Ising model on the A15 lattice, with J₁, J₂, J₃ and J₆

The infinite A15 lattice has sites (0,0,0), (2,2,2) of type A and (0,2,−1), (2,−1,0), (2,1,0), (0,2,1), (−1,0,2), (1,0,2) of type B, repeated with periods (4,0,0), (0,4,0) and (0,0,4), with metric R² = x² + y² + z². Each site has a spin σ = ±1, and H = Σ J σᵢσⱼ, counting each pair once, with couplings labelled by symmetry class.

class | R² | example | pairs per site
1 | 4 | (2,−1,0) to (2,1,0), B–B | 3/4
2 | 5 | (0,0,0) to (2,1,0), A–B | 3
3 | 6 | (2,1,0) to (0,2,1), B–B | 3
6 | 14 | (−2,1,0) to (1,0,2), B–B | 6

Bound the ground-state energy per site, E₀, for (J₁, J₂, J₃, J₆) = (12, 4, 9, 2), (3, 2, −3, 1), (10, 3, 1, 2) and (5, −2, 1, 1).

With spatial averages C = ⟨σᵢσⱼ⟩, the energy per site is E = (3/4)J₁C₁ + 3J₂C₂ + 3J₃C₃ + 6J₆C₆. An inequality that holds in every state of a small cluster can be averaged over all the cluster's symmetry images. That makes it a linear constraint on these moments in any configuration, periodic or not. Below, a, b, c, … are the values on a cluster's sites, in order, and brackets give the classes of their pairs. Each step adds a constraint that the last optimum violates, and minimizes E again. The steps were picked from a wider search, with the final certificate known.

For (12, 4, 9, 2), E = 9C₁ + 12C₂ + 27C₃ + 12C₆. Term by term, E ≥ −60 at the moments (C₁, C₂, C₃, C₆) = (−1, −1, −1, −1).
On the equilateral triangle a (2,1,0), b (0,2,1), c (1,0,2) [all pairs in class 3], ⟨(a+b+c)²⟩ = 3 + 6C₃ ≥ 1, as the sum is odd, so L₁ = 1 + 3C₃ ≥ 0. It was −2 at the last optimum; now linear programming gives E ≥ −42 at (−1, −1, −1/3, −1).
On the triangle a (2,−1,0), b (0,0,0), c (2,1,0) [ac in class 1; ab, bc in 2], (a+b+c)² ≥ 1 gives L₂ = 1 + C₁ + 2C₂ ≥ 0. It was −2; now E ≥ −30 at (−1, 0, −1/3, −1).
On (0,2,−1), (−2,−1,0), (1,0,2) [all pairs in class 6], (a+b+c)² ≥ 1 gives L₃ = 1 + 3C₆ ≥ 0. It was −2; now E ≥ −22 at (−1, 0, −1/3, −1/3).
On (2,−1,0), (2,1,0), (1,0,2) [ab in 1; ac, bc in 3], (a+b+c)² ≥ 1 gives L₄ = 1 + C₁ + 2C₃ ≥ 0. It was −2/3; now E ≥ −20 at (−1/3, −1/3, −1/3, −1/3).
On a (2,−1,0), b (0,0,0), c (2,1,0), d (0,2,1), e (1,0,2) [ac in 1; ab, bc, bd, be in 2; ae, cd, ce, de in 3; ad in 6], ⟨(a+b+c+d+e)²⟩ = 5 + 2C₁ + 8C₂ + 8C₃ + 2C₆ ≥ 1, so L₅ = 2 + C₁ + 4C₂ + 4C₃ + C₆ ≥ 0. It was −4/3; now E ≥ −16 at (−1/3, 0, −1/3, −1/3).
On a (2,−1,0), b (2,1,0), c (0,2,1), d (1,0,2), e (3,0,2) [ab, de in 1; ad, ae, bc, bd, be, cd in 3; ac, ce in 6], ⟨(a+b+c+d+e)²⟩ = 5 + 4C₁ + 12C₃ + 4C₆ ≥ 1, so L₆ = 1 + C₁ + 3C₃ + C₆ ≥ 0. It was −2/3; now E ≥ −90/7 at (−11/21, −5/21, −1/21, −1/3).
On a (0,2,−1), b (2,−1,0), c (0,0,0), d (2,1,0), e (0,2,1), f (−1,0,2), g (1,0,2) [ae, bd, fg in 1; ac, bc, cd, ce, cf, cg in 2; ad, bg, de, dg, ef, eg in 3; ab, af, ag, be, bf, df in 6], ⟨(a+b+c+d+e+f+g)²⟩ = 7 + 6C₁ + 12C₂ + 12C₃ + 12C₆ ≥ 1, so L₇ = 1 + C₁ + 2C₂ + 2C₃ + 2C₆ ≥ 0. It was −16/21; now E ≥ −11 at (0, −1/6, −1/3, 0).
The certificate is E + 11 = (1/2)L₁ + (3/2)L₅ + (9/2)L₆ + 3L₇, in which no term is negative. From above, a search of periodic cells suggests σ = −1 only at (1,0,−2), (0,−2,−1), (0,2,−1), (0,0,0), (2,3,0), (2,5,0), (2,−2,2), (1,0,2), (3,0,2), (2,2,2), (1,4,2), (0,0,4), (2,3,4), (2,5,4), (0,−2,5), (0,2,5), with periods (4,0,0), (0,8,0), (0,0,8) (32-site cell). Per cell 12 of 24, 56 of 96, 64 of 96 and 96 of 192 pairs are antiparallel, which matches the optimum, so E₀ = −11.
Relative to the ordering energy (a uniformly random configuration’s energy minus this one’s), 11, the gap went 445%, 282%, 173%, 100%, 82%, 45%, 17%, 0, and dropping one constraint reopens it to 3.0% (L₁), 9.1% (L₅), 9.1% (L₆) or 17% (L₇). For general couplings the multipliers are (8J₃ + 24J₆ − 9J₁ − 2J₂)/8 on L₁, (3J₁ + 6J₂ − 24J₆)/8 on L₅, (9J₁ − 6J₂ − 24J₆)/8 on L₆ and (24J₆ − 3J₁)/4 on L₇. Varying J₆ alone, the proof holds for 11/6 ≤ J₆ ≤ 5/2. Above 5/2 the structure is beaten by σ = +1 only at (2,1,0), (2,3,0), (0,2,1), with periods (4,0,0), (0,4,0), (0,0,4) (8-site cell), with moments (1/3, 0, −1/3, −1/3).

For (3, 2, −3, 1), E = (9/4)C₁ + 6C₂ − 9C₃ + 6C₆. With L₁ to L₇, E ≥ −59/4 at (1, −1, 1, −1/3).
On (−2,1,0), (0,2,1), (1,0,2) [ab, bc in 3; ac in 6], (a−b+c)² ≥ 1 gives L₈ = 1 − 2C₃ + C₆ ≥ 0. It was −4/3; now E ≥ −35/4 at (1, −1, 1/3, −1/3).
On (0,0,0), (−2,1,0), (1,0,2) [ab, ac in 2; bc in 6], (a+b+c)² ≥ 1 gives L₉ = 1 + 2C₂ + C₆ ≥ 0. It was −4/3; now E ≥ −31/4 at (−1/3, −1/3, 1/3, −1/3).
On a (−1,0,−2), b (2,−1,0), c (0,0,0), d (2,1,0), e (0,2,1) [bd in 1; ac, bc, cd, ce in 2; de in 3; ab, ad, ae, be in 6], ⟨(a+b+c+d+e)²⟩ = 5 + 2C₁ + 8C₂ + 2C₃ + 8C₆ ≥ 1, so L₁₀ = 2 + C₁ + 4C₂ + C₃ + 4C₆ ≥ 0. It was −2/3; now E ≥ −213/28 at (−1/7, −3/7, 3/7, −1/7).
On a (−1,0,−2), b (1,0,−2), c (−2,−1,0), d (2,−1,0), e (0,0,0), f (−2,1,0), g (2,1,0), k (−1,0,2), l (1,0,2), add these lines, whose means follow the arrows:
  2(cf + dg) → 4C₁
  2(ae + be + ce + de + ef + eg + ek + el) → 16C₂
  −(ac + af + bd + bg + ck + dl + fk + gl) → −8C₃
  2(ad + ag + bc + bf + cl + dk + fl + gk) → 16C₆
  2(ak + bl) − 2(cd + fg) → 0, in a further class 7, with R² = 16
Over 2⁹ states the least sum is −12, so L₁₁ = 3 + C₁ + 4C₂ − 2C₃ + 4C₆ ≥ 0. It was −2/7; now E ≥ −15/2 at (0, −1/2, 1/2, 0).
The certificate is E + 15/2 = (15/8)L₂ + (33/8)L₈ + (3/8)L₉ + (3/8)L₁₁. Take σ = +1 only at (3,0,−2), (2,2,−2), (0,0,0), (4,0,0), (2,1,0), (−2,3,0), (0,4,0), (0,2,1), (2,−2,2), (1,0,2), (−2,2,2), (2,2,2), (0,−2,3), (0,0,4), with periods (4,4,4), (4,−4,4), (−4,4,4) (32-site cell). Per cell 12 of 24, 72 of 96, 24 of 96 and 96 of 192 pairs are antiparallel, which matches the optimum, so E₀ = −15/2.
Relative to the ordering energy, 15/2, the gap went 97%, 17%, 3.3%, 1.4%, 0, and dropping one constraint reopens it to 50% (L₂), 50% (L₈), 3.3% (L₉) or 1.4% (L₁₁). The simpler choice of σ = −1 on type A and σ = +1 on type B has moments (1, −1, 1, 1), so the certificate's nonzero term is L₁₁ = 2, and it lies (3/8)·2 = 3/4 above the lower bound.

For (10, 3, 1, 2), E = (15/2)C₁ + 9C₂ + 3C₃ + 12C₆. With L₁ to L₁₁, E ≥ −21/2 at (−1, 0, 1/3, −1/3).
On (2,−1,0), (2,1,0), (−1,0,2) [ab in 1; ac, bc in 6], (a+b+c)² ≥ 1 gives L₁₂ = 1 + C₁ + 2C₆ ≥ 0. It was −2/3; now E ≥ −81/10 at (−3/5, −1/5, 1/5, −1/5).
On a (0,−2,−1), b (0,2,−1), c (−2,−1,0), d (2,−1,0), e (0,0,0), f (−2,1,0), g (2,1,0), k (0,2,1), l (−1,0,2), m (1,0,2), add:
  8bk + 6(cf + dg) + 4lm → 24C₁
  8ae + 4(be + ce + de + ef + eg + ek + el + em) → 40C₂
  4(ac + ad) − (cl + dm + fl + gm) → 4C₃
  5(cm + dl + fm + gl) + 4(af + ag + al + am + bc + bd + bl + bm + ck + dk) → 60C₆
  4ab − 2(cd + fg) → 0, in class 7
  4ak − 2(cg + df) → 0, in a further class 8, with R² = 20
Over 2¹⁰ states the least sum is −32, so L₁₃ = 8 + 6C₁ + 10C₂ + C₃ + 15C₆ ≥ 0. It was −2/5; now E ≥ −8 at (−2/3, −1/6, 1/6, −1/6).
The certificate is E + 8 = (15/8)L₂ + (11/8)L₇ + (11/4)L₁₂ + (1/4)L₁₃. Take σ = −1 only at (3,0,−6), (0,2,−5), (1,0,−2), (2,−5,0), (0,0,0), (2,1,0), (2,5,0), (2,7,0), (0,2,1), (0,6,1), (2,−2,2), (1,0,2), (2,2,2), (0,−2,3), (0,0,4), (1,0,6), with periods (4,0,0), (0,4,4), (0,8,−8) (32-site cell). Per cell 20 of 24, 56 of 96, 40 of 96 and 112 of 192 pairs are antiparallel, which matches the optimum, so E₀ = −8.
Relative to the ordering energy, 8, the gap went 31%, 1.3%, 0, and dropping one constraint reopens it to 11% (L₂), 6.9% (L₇), 9.8% (L₁₂) or 1.3% (L₁₃). For general couplings the multipliers are (9J₁ + 6J₂ − 6J₃ − 36J₆)/16 on L₂, (J₁ − 2J₂ + 26J₃ − 4J₆)/16 on L₇, (7J₁ − 14J₂ + 2J₃ − 4J₆)/8 on L₁₂ and (2J₂ + 4J₆ − J₁ − 2J₃)/8 on L₁₃. Varying J₃ alone, the proof holds for 2/13 ≤ J₃ ≤ 2. Above 2 the structure is beaten by σ = −1 only where x + y + z ≡ 0, 1 mod 4 (8-site cell), with moments (−1, 0, 0, 0).

For (5, −2, 1, 1), E = (15/4)C₁ − 6C₂ + 3C₃ + 6C₆. With L₁ to L₁₃, E ≥ −39/4 at (−1, 1, 0, 0).
On the sites of L₂, (a−b+c)² ≥ 1 gives L₁₄ = 1 + C₁ − 2C₂ ≥ 0. It was −2; now E ≥ −23/4 at (1/3, 2/3, −1/3, −1/3).
On (0,0,0), (2,1,0), (0,2,1) [ab, ac in 2; bc in 3], (b+c−a)² ≥ 1 gives L₁₅ = 1 − 2C₂ + C₃ ≥ 0. It was −2/3; now E ≥ −45/8 at (−1/6, 5/12, −1/6, −1/3).
On the sites of L₇, ⟨(a+b−c+d+e+f+g)²⟩ = 7 + 6C₁ − 12C₂ + 12C₃ + 12C₆ ≥ 1, so L₁₆ = 1 + C₁ − 2C₂ + 2C₃ + 2C₆ ≥ 0. It was −1; now E ≥ −17/4 at (−1/3, 1/3, 1/3, −1/3).
On the sites of L₁₃, add:
  8bk + 6(cf + dg) + 4lm → 24C₁
  −4(be + ce + de + ef + eg + ek + el + em) − 8ae → −40C₂
  4(ac + ad) − (cl + dm + fl + gm) → 4C₃
  5(cm + dl + fm + gl) + 4(af + ag + al + am + bc + bd + bl + bm + ck + dk) → 60C₆
  4ab − 2(cd + fg) → 0, in class 7
  4ak − 2(cg + df) → 0, in class 8
Over 2¹⁰ states the least sum is −32, so L₁₇ = 8 + 6C₁ − 10C₂ + C₃ + 15C₆ ≥ 0. It was −2; now E ≥ −4 at (−2/3, 1/6, 1/6, −1/6).
The certificate is E + 4 = (5/8)L₁₂ + (15/16)L₁₄ + (23/16)L₁₆ + (1/8)L₁₇. Take σ = −1 only at (1,0,−6), (0,2,−5), (3,0,−2), (2,2,−2), (0,2,−1), (0,0,0), (2,1,0), (2,3,0), (0,4,0), (2,7,0), (0,−2,1), (0,2,1), (1,0,2), (2,2,2), (2,1,4), (1,0,6), with periods (4,0,0), (0,4,4), (0,8,−8) (32-site cell). Per cell 20 of 24, 40 of 96, 40 of 96 and 112 of 192 pairs are antiparallel, which matches the optimum, so E₀ = −4.
Relative to the ordering energy, 4, the gap went 144%, 44%, 41%, 6.3%, 0, and dropping one constraint reopens it to 4.5% (L₁₂), 23% (L₁₄), 20% (L₁₆) or 6.3% (L₁₇). As C₂ = 1/6 + (7/12)L₁₂ − (1/8)L₁₄ + (1/24)L₁₆ − (1/12)L₁₇, any configuration within ε of E₀ has 1/6 − (2/3)ε ≤ C₂ ≤ 1/6 + (14/15)ε.

The searches whose results were kept took 2 s.